Ising model on the honeycomb lattice, with J₁, J₂, J₃, J₄, J₅ and h

The infinite honeycomb lattice consists of the integer points (x, y) with x − y not divisible by 3, with metric R² = x² + xy + y². Each site has a spin σ = ±1, and H = Σ J σᵢσⱼ − Σ h σᵢ, counting each pair once, with couplings labelled by symmetry class.

class | R² | example | pairs per site
1 | 1 | (1,0) to (0,1) | 3/2
2 | 3 | (2,0) to (0,1) | 3
3 | 4 | (−1,0) to (1,0) | 3/2
4 | 7 | (−2,0) to (0,1) | 3
5 | 9 | (−2,0) to (1,0) | 3

Bound the ground-state energy per site, E₀, for (J₁, J₂, J₃, J₄, J₅, h) = (−4, −1, −1, 1, 1, 1), (4, −1, −1, −1, 1, 1), (4, 1, 1, −1, 1, 23), (4, 2, 3, 3, 3, 15) and (4, 2, 1, −1, 1, 2).

With spatial averages M = ⟨σ⟩ and C = ⟨σᵢσⱼ⟩, the energy per site is E = (3/2)J₁C₁ + 3J₂C₂ + (3/2)J₃C₃ + 3J₄C₄ + 3J₅C₅ − hM. An inequality that holds in every state of a small cluster can be averaged over all the cluster's symmetry images. That makes it a linear constraint on these moments in any configuration, periodic or not. Below, a, b, c, … are the values on a cluster's sites, in order, and brackets give the classes of their pairs. Each step adds a constraint that the last optimum violates, and minimizes E again. The steps were picked from a wider search, with the final certificate known.

For (−4, −1, −1, 1, 1, 1), E = −M − 6C₁ − 3C₂ − (3/2)C₃ + 3C₄ + 3C₅. Term by term, E ≥ −35/2 at the moments (M, C₁, C₂, C₃, C₄, C₅) = (1, 1, 1, 1, −1, −1).
On the pair a (−2,0), b (1,0) [in class 5], L₁ = ⟨(1−a)(1−b)⟩ = 1 − 2M + C₅ ≥ 0. It was −2 at the last optimum; now linear programming gives E ≥ −33/2 at (0, 1, 1, 1, −1, −1).
On the triangle a (0,−1), b (1,0), c (2,0) [bc in class 1; ab in 2; ac in 4], ⟨(a−b+c)²⟩ = 3 − 2C₁ − 2C₂ + 2C₄ ≥ 1, as the sum is odd, so L₂ = 1 − C₁ − C₂ + C₄ ≥ 0. It was −2; now E ≥ −21/2 at (0, 1, 1, 1, 1, −1).
On (−1,0), (1,0), (2,0) [bc in 1; ab in 3; ac in 5], (a−b+c)² ≥ 1 gives L₃ = 1 − C₁ − C₃ + C₅ ≥ 0. It was −2; now E ≥ −15/2 at (0, 1, 1, −1, 1, −1).
On (0,1), (3,1), (0,4) [all pairs in class 5], (a+b+c)² ≥ 1 gives L₄ = 1 + 3C₅ ≥ 0. It was −2; now E ≥ −41/6 at (1/3, 1, 1, −1/3, 1, −1/3).
On (−2,0), (1,0), (0,1) [bc in 1; ac in 4; ab in 5], (a+b−c)² ≥ 1 gives L₅ = 1 − C₁ − C₄ + C₅ ≥ 0. It was −4/3, but (1/3, 1, −1/3, −1/3, −1/3, −1/3) still reaches −41/6.
On (1,0), (2,0), (0,1) [ab, ac in 1; bc in 2], (b+c−a)² ≥ 1 gives L₆ = 1 − 2C₁ + C₂ ≥ 0. It was −4/3; now E ≥ −19/3 at (1/3, 2/3, 1/3, 0, 0, −1/3).
On a (−1,0), b (2,0), c (0,1), d (0,2) [cd in 1; ac, bc in 2; bd in 3; ad in 4; ab in 5], ⟨(a+b−c+d−1)²⟩ = 5 − 4M − 2C₁ − 4C₂ + 2C₃ + 2C₄ + 2C₅ ≥ 1, so L₇ = 2 − 2M − C₁ − 2C₂ + C₃ + C₄ + C₅ ≥ 0. It was −1/3; now E ≥ −37/6 at (1/3, 5/9, 1/9, 1/9, −1/3, −1/3).
The certificate is E + 37/6 = (5/2)L₂ + 2L₃ + (1/6)L₄ + (1/2)L₆ + (1/2)L₇, in which no term is negative. From above, a search of periodic cells suggests σ = −1 only at (0,−1), (1,−1), (−1,0), (1,0), (−1,1), (0,1), with periods (3,3), (−3,6) (18-site 3×3 cell). Per cell 6 of 27, 24 of 54, 12 of 27, 36 of 54 and 36 of 54 pairs are antiparallel, which matches the optimum, so E₀ = −37/6.
Relative to the ordering energy (a uniformly random configuration’s energy minus this one’s), 37/6, the gap went 184%, 168%, 70%, 22%, 11%, 11%, 2.7%, 0, and dropping one constraint reopens it to 78% (L₂), 27% (L₃), 5.4% (L₄), 11% (L₆) or 2.7% (L₇). For general couplings the multipliers are (J₁ + 4J₂ − J₃ + 6J₄ + h)/2 on L₁, (J₁ + 4J₂ − J₃ + 12J₄)/2 on L₂, (−J₁ − 4J₂ − 2J₃ − 6J₄)/2 on L₃, (J₁ + 4J₂ + 2J₃ + 6J₄ + 6J₅ − h)/6 on L₄, (2J₂ + J₃ − J₁)/2 on L₆ and (J₃ − J₁ − 4J₂ − 6J₄)/2 on L₇. Varying h alone, the proof holds for 1 ≤ h ≤ 2. Above 2 the structure is beaten by σ = +1 everywhere, with moments (1, 1, 1, 1, 1, 1).

For (4, −1, −1, −1, 1, 1), E = −M + 6C₁ − 3C₂ − (3/2)C₃ − 3C₄ + 3C₅. With L₁ to L₇, E ≥ −89/6 at (1/3, −1, 1, 1, 1, −1/3).
On the centred triangle a (−1,0), b (2,0), c (0,1), d (−1,3) [ac, bc, cd in 2; ab, ad, bd in 5], ⟨(a+b−c+d−1)²⟩ = 5 − 4M − 6C₂ + 6C₅ ≥ 1, so L₈ = 2 − 2M − 3C₂ + 3C₅ ≥ 0. It was −8/3; now E ≥ −27/2 at (−1, −1, 1, 1, 1, −1/3).
On a (1,0), b (0,1), c (2,1), d (3,1), e (0,2) [ab, be, cd in 1; ac, ae, ce in 2; bc in 3; ad, de in 4; bd in 5], ⟨(a+b−c−d+e)²⟩ = 5 + 6C₁ − 2C₂ − 2C₃ − 4C₄ − 2C₅ ≥ 1, so L₉ = 2 + 3C₁ − C₂ − C₃ − 2C₄ − C₅ ≥ 0. It was −14/3; now E ≥ −13/2 at (1/3, −1, 1/9, 1, −8/9, −1/3).
On the sites of L₅, (a+b+c)² ≥ 1 gives L₁₀ = 1 + C₁ + C₄ + C₅ ≥ 0. It was −11/9; now E ≥ −191/30 at (1/3, −41/45, 1/9, −1, 11/45, −1/3).
On the sites of L₃, (a+b+c)² ≥ 1 gives L₁₁ = 1 + C₁ + C₃ + C₅ ≥ 0. It was −56/45; now E ≥ −109/18 at (1/3, −19/27, 1/9, 1/27, 1/27, −1/3).
On the sites of L₆, (a+b+c)² ≥ 1 gives L₁₂ = 1 + 2C₁ + C₂ ≥ 0. It was −8/27; now E ≥ −6 at (0, −2/3, 1/3, 0, 0, −1/3).
The certificate is E + 6 = (7/8)L₄ + (1/2)L₈ + (27/16)L₉ + (3/8)L₁₀ + (3/16)L₁₁ + (3/16)L₁₂. Take σ = −1 only where x − y ≡ 1, 4, 8, 11 mod 12 (8-site cell). Per cell 10 of 12, 8 of 24, 6 of 12, 12 of 24 and 16 of 24 pairs are antiparallel, which matches the optimum, so E₀ = −6.
Relative to the ordering energy, 6, the gap went 147%, 125%, 8.3%, 6.1%, 0.93%, 0, and dropping one constraint reopens it to 29% (L₄), 14% (L₈), 125% (L₉), 8.3% (L₁₀), 3.6% (L₁₁) or 0.93% (L₁₂). The simpler choice of σ = −1 only where x − y ≡ 1, 5 mod 9 (6-site cell) has moments (1/3, −1/3, 1/9, 1/9, 5/9, −1/3), so the certificate's nonzero terms are L₁₀ = 8/9, L₁₁ = 4/9 and L₁₂ = 4/9, and it lies (3/8)·(8/9) + (3/16)·(4/9) + (3/16)·(4/9) = 1/2 above the lower bound.

For (4, 1, 1, −1, 1, 23), E = −23M + 6C₁ + 3C₂ + (3/2)C₃ − 3C₄ + 3C₅. With L₁ to L₁₂, E ≥ −55/2 at (1, −1/5, −3/5, −1, 1, 1).
On (1,0), (0,1) [in class 1], L₁₃ = ⟨(1−a)(1−b)⟩ = 1 − 2M + C₁ ≥ 0. It was −6/5; now E ≥ −19 at (1/2, 0, −1, −1, 1, 0).
On (2,0), (0,1) [in class 2], L₁₄ = ⟨(1−a)(1−b)⟩ = 1 − 2M + C₂ ≥ 0. It was −1; now E ≥ −16 at (1/2, 0, 0, −1, 1, 0).
On (1,0), (3,1), (0,2) [ac in 2; ab, bc in 4], (a−b+c)² ≥ 1 gives L₁₅ = 1 + C₂ − 2C₄ ≥ 0. It was −1; now E ≥ −147/10 at (3/5, 1/5, 1/5, −1, 3/5, 1/5).
On (−1,0), (1,0) [in class 3], L₁₆ = ⟨(1−a)(1−b)⟩ = 1 − 2M + C₃ ≥ 0. It was −6/5; now E ≥ −79/6 at (1/3, −1/3, −1/3, −1/3, 1/3, −1/3).
On the sites of L₈, ⟨(a+b+c+d−1)²⟩ = 5 − 8M + 6C₂ + 6C₅ ≥ 1, so L₁₇ = 2 − 4M + 3C₂ + 3C₅ ≥ 0. It was −4/3; now E ≥ −13 at (1/2, 0, 0, 0, 1/2, 0).
On a (1,−1), b (−1,0), c (1,0), d (2,0), e (0,1) [ac, cd, ce in 1; ab, ad, ae, be, de in 2; bc in 3; bd in 5], ⟨(a+b+c+d+e−2)²⟩ = 9 − 20M + 6C₁ + 10C₂ + 2C₃ + 2C₅ ≥ 1, so L₁₈ = 4 − 10M + 3C₁ + 5C₂ + C₃ + C₅ ≥ 0. It was −1; now E ≥ −129/10 at (3/5, 1/5, 1/5, 1/5, 3/5, 1/5).
On the regular hexagon a (1,0), b (2,0), c (0,1), d (2,1), e (0,2), f (1,2) [ab, ac, bd, ce, df, ef in 1; ad, ae, bc, bf, cf, de in 2; af, be, cd in 3], ⟨(a+b+c+d+e+f−3)²⟩ = 15 − 36M + 12C₁ + 12C₂ + 6C₃ ≥ 1, so L₁₉ = 7 − 18M + 6C₁ + 6C₂ + 3C₃ ≥ 0. It was −4/5; now E ≥ −77/6 at (2/3, 1/3, 1/3, 1/3, 2/3, 1/3).
The certificate is E + 77/6 = 3L₁ + (11/2)L₁₃ + L₁₄ + (3/2)L₁₅ + (5/4)L₁₆ + (1/12)L₁₉. Take σ = −1 only where 4x − y ≡ 1, 8 mod 18 (12-site cell). Per cell 6 of 18, 12 of 36, 6 of 18, 6 of 36 and 12 of 36 pairs are antiparallel, which matches the optimum, so E₀ = −77/6.
Relative to the ordering energy, 77/6, the gap went 114%, 48%, 25%, 15%, 2.6%, 1.3%, 0.52%, 0, and dropping one constraint reopens it to 5.2% (L₁), 7.1% (L₁₃), 2.6% (L₁₄), 7.8% (L₁₅), 5.6% (L₁₆) or 0.52% (L₁₉). As C₅ = 1/3 + L₁ − L₁₃ − L₁₄ − (1/2)L₁₆ + (1/6)L₁₉, any configuration within ε of E₀ has 1/3 − ε ≤ C₅ ≤ 1/3 + 2ε.

For (4, 2, 3, 3, 3, 15), E = −15M + 6C₁ + 6C₂ + (9/2)C₃ + 9C₄ + 9C₅. With L₁ to L₁₉, E ≥ −243/14 at (0, 1/21, −13/21, −1, −1, −1/21).
On the sites of L₁₅, (a+b+c)² ≥ 1 gives L₂₀ = 1 + C₂ + 2C₄ ≥ 0. It was −34/21; now E ≥ −29/2 at (1/3, −1/9, 1/9, −1/3, −5/9, −1/3).
On a (0,−2), b (−2,0), c (1,0), d (0,1) [cd in 1; ab in 3; ac, bd in 4; ad, bc in 5], ⟨(a+b+c+d−1)²⟩ = 5 − 8M + 2C₁ + 2C₃ + 4C₄ + 4C₅ ≥ 1, so L₂₁ = 2 − 4M + C₁ + C₃ + 2C₄ + 2C₅ ≥ 0. It was −14/9; now E ≥ −537/46 at (1/23, −7/23, −9/23, −11/23, −7/23, −5/23).
On a (1,0), b (2,0), c (0,1), d (3,1), e (0,2), f (1,3) [ab, ac, ce in 1; ae, bc, bd, ef in 2; be, df in 3; ad, bf, cf, de in 4; af, cd in 5], ⟨(a+b+c+d+e+f−1)²⟩ = 7 − 12M + 6C₁ + 8C₂ + 4C₃ + 8C₄ + 4C₅ ≥ 1, so L₂₂ = 3 − 6M + 3C₁ + 4C₂ + 2C₃ + 4C₄ + 2C₅ ≥ 0. It was −54/23; now E ≥ −17/2 at (2/7, −3/7, 1/21, 5/21, 0, −1/3).
The certificate is E + 17/2 = L₄ + (3/2)L₂₁ + (3/2)L₂₂. Take σ = −1 only where x − y ≡ 1, 2, 8, 10 mod 15 (10-site cell). Per cell 6 of 15, 16 of 30, 8 of 15, 20 of 30 and 20 of 30 pairs are antiparallel, and the moments are (1/5, 1/5, −1/15, −1/15, −1/3, −1/3), so E₀ = −17/2.
Relative to the ordering energy, 17/2, the gap went 104%, 71%, 37%, 0, and dropping one constraint reopens it to 16% (L₄), 10% (L₂₁) or 37% (L₂₂). The simpler choice of σ = −1 only where x − y ≡ 1, 8 mod 9 (6-site cell) has moments (1/3, 1/9, 1/9, 5/9, −1/3, −1/3), so the certificate's nonzero term is L₂₂ = 8/9, and it lies (3/2)·(8/9) = 4/3 above the lower bound.

For (4, 2, 1, −1, 1, 2), E = −2M + 6C₁ + 6C₂ + (3/2)C₃ − 3C₄ + 3C₅. With L₁ to L₂₂, E ≥ −7 at (−1/2, 0, −1, −2/3, 0, −1/3).
On (2,0), (0,1), (1,2) [all pairs in class 2], (a+b+c)² ≥ 1 gives L₂₃ = 1 + 3C₂ ≥ 0. It was −2; now E ≥ −13/2 at (1/15, −1/3, −1/3, −19/45, 1/3, −11/45).
On the sites of L₁₈, ⟨(a+b+c+d+e)²⟩ = 5 + 6C₁ + 10C₂ + 2C₃ + 2C₅ ≥ 1, so L₂₄ = 2 + 3C₁ + 5C₂ + C₃ + C₅ ≥ 0. It was −4/3; now E ≥ −221/36 at (7/36, −1/2, 0, −1/6, 1/2, −1/3).
On a (1,−1), b (−1,0), c (1,0), d (2,0), e (0,2) [ac, cd in 1; ab, ad, ce in 2; bc, de in 3; ae, be in 4; bd in 5], ⟨(a+b+c+d−e)²⟩ = 5 + 4C₁ + 2C₂ − 4C₄ + 2C₅ ≥ 1, so L₂₅ = 2 + 2C₁ + C₂ − 2C₄ + C₅ ≥ 0. It was −1/3; now E ≥ −57/10 at (1/5, −1/3, −1/15, −1/3, 7/15, −1/3).
On the sites of L₁₉, ⟨(a+b+c+d+e+f−1)²⟩ = 7 − 12M + 12C₁ + 12C₂ + 6C₃ ≥ 1, so L₂₆ = 1 − 2M + 2C₁ + 2C₂ + C₃ ≥ 0. It was −8/15; now E ≥ −31/6 at (1/9, −1/3, −5/27, 7/27, 11/27, −1/3).
The certificate is E + 31/6 = (5/12)L₄ + (1/4)L₁₅ + (1/2)L₂₄ + (5/4)L₂₅ + L₂₆. Take σ = −1 only where 4x − y ≡ 1, 2, 4, 8, 11, 13 mod 18 (12-site cell). Per cell 12 of 18, 20 of 36, 10 of 18, 10 of 36 and 24 of 36 pairs are antiparallel, and the moments are (0, −1/3, −1/9, −1/9, 4/9, −1/3), so E₀ = −31/6.
Relative to the ordering energy, 31/6, the gap went 35%, 26%, 19%, 10%, 0, and dropping one constraint reopens it to 4.4% (L₄), 3.0% (L₁₅), 13% (L₂₄), 8.1% (L₂₅) or 10% (L₂₆). The simpler choice of σ = −1 only where x − y ≡ 1, 5 mod 9 (6-site cell) has moments (1/3, −1/3, 1/9, 1/9, 5/9, −1/3), so the certificate's nonzero term is L₂₄ = 4/3, and it lies (1/2)·(4/3) = 2/3 above the lower bound.

The searches whose results were kept took 0.8 s.